Closed-form bounds for a C₁₄H₁₄ hydrocarbon with one hexagon in the Hubbard model

The molecule is C₁₄H₁₄, with the SMILES C=CC=CC=Cc1ccc(C=C)cc1. Its 14 carbons, numbered in that order, have one π orbital each, and the 14 bonds are 1–2–…–12, 13–14, 7–14 and 10–13. The Hamiltonian is H = −t Σ hᵢⱼ + U Σ nᵢ↑nᵢ↓, where hᵢⱼ = Σσ (c†ᵢσ cⱼσ + h.c.) hops along a bond. Here t = 1 and U = 1, so energies are in units of t.

We bracket E₀, the lowest energy of this finite lattice model with 14 π electrons, from the bond graph and its spectrum. Working figures are rounded, while bounds come from interval arithmetic.

Bounds are rounded outwards (lower ones down, upper ones up), and working figures to the nearest. Gaps and percentages come from the printed bounds, and a percentage after “at least” is rounded down.

The graph is bipartite, with the seven atoms 1, 3, 5, 7, 9, 11 and 13 on one sublattice and seven on the other, so by Lieb's theorem the ground state has spin 0. Its adjacency matrix A has no zero eigenvalues, and the eigenvalues are ±x, where y = x² solves y⁷ − 14y⁶ + 75y⁵ − 196y⁴ + 264y³ − 178y² + 52y − 4 = 0. So x = 2.226, 1.848, 1.602, 1.168, 1, 0.765 and 0.340. Dropping the repulsion gives E₀ ≥ −2Σx ≥ −17.898.

Langer and Mattis's bound splits H − 3.5 by spin, into two copies of Tσ + 0.25Σsᵢ(nᵢσ − ½), where Tσ is one spin's hopping and sᵢ = 2nᵢ,−σ − 1 = ±1 is conserved. With s the diagonal matrix of those signs, each is at least −½tr√(A² + 0.0625 − 0.25(As + sA)). Changing sign on one sublattice reverses only the last term, so by concavity it can be dropped:
E₀ ≥ 3.5 − tr√(A² + 0.0625) ≈ 3.5 − 2(2.240 + 1.865 + 1.621 + 1.194 + 1.031 + 0.805 + 0.422) = −14.856, and the certified bound is E₀ ≥ −14.856.

Counting closed walks avoids the eigenvalues. From tr A² = 28, Jensen's inequality gives E₀ ≥ 3.5 − 14√(2 + 0.0625) ≥ −16.606. The graph has 14 bonds, 16 two-bond paths, 18 three-bond paths, two three-armed stars and one 6-cycle, so tr A⁴ = 2×14 + 4×16 = 92 and tr A⁶ = 2×14 + 12×16 + 6×18 + 12×2 + 12×1 = 364. The Gauss rule with these moments of y = x² has nodes at the roots of 7y² − 35y + 24, 0.8203 and 4.1797, with weights 9.0837 and 4.9163. It can only overestimate √(y + 0.0625), whose fourth derivative is negative, so E₀ ≥ −15.161, which recovers 83% of the 1.750 that Jensen lost.

From above, the free determinant has double occupancy 1/4 on each atom, so E₀ ≤ 3.5 − 2Σx ≤ −14.397.

The free determinant Φ can also be mixed with Σ(nᵢ↑ − ½)(nᵢ↓ − ½)Φ. Φ's bond orders pᵢⱼ = (sign A)ᵢⱼ are 0.863 (1–2), 0.494 (2–3), 0.760 (3–4), 0.525 (4–5), 0.769 (5–6), 0.458 (6–7), 0.584 (7–8), 0.701 (8–9), 0.595 (9–10), 0.418 (10–11) and 0.902 (11–12) up to symmetry. Before rounding, they have Σp⁴ = 3.147 over all pairs and Σp³ = 4.213 over bonds. By Wick's theorem the new state has norm² v = (14 + 2×3.147)/16 = 1.268, and lies (17.898 + 2×4.213)/(4v) = 5.190 above Φ. This two-state mixture has about −14.398 + 2.595 − √(2.595² + v), and gives E₀ ≤ −14.631.

With the two-state mixture, −14.856 ≤ E₀ ≤ −14.631, a gap of 1.5% of that state's binding energy from separate atoms. A matrix-product state of bond dimension 200 reaches −14.669, so at least 16% of that gap is on the upper side. Redoing the closed-form constructions at other U gives:

U | E₀ ≥ | ≤ free determinant | ≤ two-state mixture | gap to the best of these
0.25 | −17.053 | −17.022 | −17.037 | 0.094%
0.5 | −16.267 | −16.147 | −16.207 | 0.37%
2 | −12.562 | −10.897 | −11.738 | 7.0%
3 | −10.790 | −7.397 | −9.062 | 19%
4 | −9.394 | −3.897 | −6.501 | 45%